Young-diagram inequalities for an SU(4) strip with three sites and three squares per cell

For each n ∈ ℤ, the sites aₙ, bₙ and cₙ have four states (colours), P swaps two sites, and

H = Σₙ [4 [P(aₙ, bₙ) + P(aₙ, bₙ₊₁) + P(bₙ, aₙ₊₁)] + 3 [P(aₙ, cₙ) + P(cₙ, aₙ₊₁)]].

Bound the ground-state energy per cell, e, in exact rationals.

Bounds are rounded outwards (lower ones down, upper ones up). The gap and percentages come from the printed bounds.

Averaged over n, let x = ⟨P(aₙ, bₙ)⟩, y = ⟨P(aₙ, cₙ) + P(cₙ, aₙ₊₁)⟩/2 and z = ⟨P(aₙ, bₙ₊₁) + P(bₙ, aₙ₊₁)⟩/2, so that e = 4x + 6y + 8z. A block here is two groups of sites, with one coupling inside each and one between them. The sum P(A) of all swaps in a group equals Σ(column − row) over the boxes of its Young diagram, which has at most four rows and is written by row lengths. The swaps across are P(A; B) = P(A ∪ B) − P(A) − P(B), and α⊗β → γ gives the diagrams of A, B and A ∪ B. A block's lowest level, averaged over its images under the lattice's symmetries, is a linear inequality on the means, and a linear program combines these.

Single bonds give x ≥ −1, y ≥ −1 and z ≥ −1, so e ≥ −4 − 6 − 8 = −18. Such blocks of three or four gain nothing in x, y and z alone.

Blocks of five sites:
- P(b₁, c₁, b₂; a₁, a₂) is least for [21]⊗[11] → [2111], at −5 − 0 + 1 = −4, so x + y + z ≥ −2 (the last optimum had −3).
- P(b₁, c₁, c₂, b₃; a₂) is least for [211]⊗[1] → [2111], at −5 + 2 = −3, so y + z ≥ −3/2 (was −2).
Then e = 4(x + y + z) + 2(y + z) + 2z ≥ −8 − 3 − 2 = −13. An optimal point is x = −1/2, y = −1/2, z = −1.

Blocks of six sites:
- P(b₁, c₁, b₂, c₂, b₃; a₂) is least for [221]⊗[1] → [2211], at −5 + 2 = −3, tied with [311]⊗[1] → [3111], so x + 2y + 2z ≥ −3 (was −7/2).
Then e = 2(x + y + z) + 2(x + 2y + 2z) + 2z ≥ −4 − 6 − 2 = −12. An optimal point is x = −1, y = 0, z = −1.

Bring in the uncoupled p = ⟨P(aₙ, aₙ₊₁)⟩ and q = ⟨P(aₙ, aₙ₊₂)⟩, which must cancel in the end:
- P(b₁, c₁, b₂, a₃; a₁, a₂) is least for [211]⊗[2] → [2211], at −5 + 2 − 1 = −4, tied with [22]⊗[11] → [2211], [22]⊗[2] → [222] and [31]⊗[11] → [3111], so 2x + 2y + 2z + p + q ≥ −4.
- 3P(a₁, a₂, a₃; b₂) − P(a₁, a₂, a₃) is least for [111]⊗[1] → [1111], at 3(−6 + 3) − (−3) = −6, tied with [21]⊗[1] → [211] and [3]⊗[1] → [31], so 3x + 6z − 2p − q ≥ −6.
- 2P(a₁, a₃; b₂) − P(a₁, a₃) is least for [11]⊗[1] → [111], at 2(−3 + 1) − (−1) = −3, tied with [2]⊗[1] → [21], so 4z − q ≥ −3.
Then e = (13/5)(x + 2y + 2z) + (2/5)(2x + 2y + 2z + p + q) + (1/5)(3x + 6z − 2p − q) + (1/5)(4z − q) ≥ −39/5 − 8/5 − 6/5 − 3/5 = −56/5 = −11.2. An optimal point is x = −1/2, y = −2/5, z = −17/20, p = −1/10, q = −2/5.

All two-group blocks of up to six among nine consecutive sites (ordered a₁, b₁, c₁, a₂, …), with 16 unknowns, stay at −56/5. The uncoupled p and q were picked with hindsight, by trying subsets of the means in this program's certificate.

From above, take products of antisymmetrized blocks. A swap is −1 inside one, and between blocks its mean is the chance of equal colours. Periods of 1, 2, 3 and 4 cells were searched.
- Single sites, repeated every cell: give colour 1 to a₁ and colour 2 to b₁, c₁. Then x = 0, y = 0 and z = 0, so e ≤ 0.
- Pairs, repeated every four cells: antisymmetrize a₂b₃ in colours {1, 2}, b₂a₃ in colours {3, 4}, a₄b₅ in colours {3, 4} and b₄a₅ in colours {1, 2}; give colour 1 to c₂, c₃, c₄ and colour 3 to c₁. Then x = 0, y = (6×0 + 2×1/2)/8 = 1/8 and z = (4×0 − 4×1)/8 = −1/2, so e ≤ −13/4 = −3.25.
- Up to four sites, repeated every four cells: antisymmetrize a₁b₁c₁a₂ in a singlet, b₂c₂a₃b₃ in a singlet and c₃a₄b₄c₄ in a singlet. Then x = (−3×1 + 1/4)/4 = −11/16, y = (−5×1 + 3×1/4)/8 = −17/32 and z = (−2×1 + 6×1/4)/8 = −1/16, so e ≤ −103/16 = −6.4375.

Numerically, weighted clusters of 8 sites certify e ≥ −10.520 (0.6 s for the best cluster tried), and a matrix-product state of bond dimension 32 certifies e ≤ −8.366 (16 s). The gap between the rational bounds −56/5 and −103/16 is 4.76, about 37% of the best upper bound's depth below the infinite-temperature energy of 4.5.

The matrix-product state has x = −0.387, y = −0.550, z = −0.439, p = 0.182 and q = 0.196 (uncertified).

With coupling J on the x and z bonds, e = Jx + 6y + 2Jz. Leaving out the uncoupled pairs, the inequalities above give:

J | optimal x, y, z | e ≥
0 to 3 | −1, −1, 0 | −6 − J
3 to 12 | −1, 0, −1 | −3J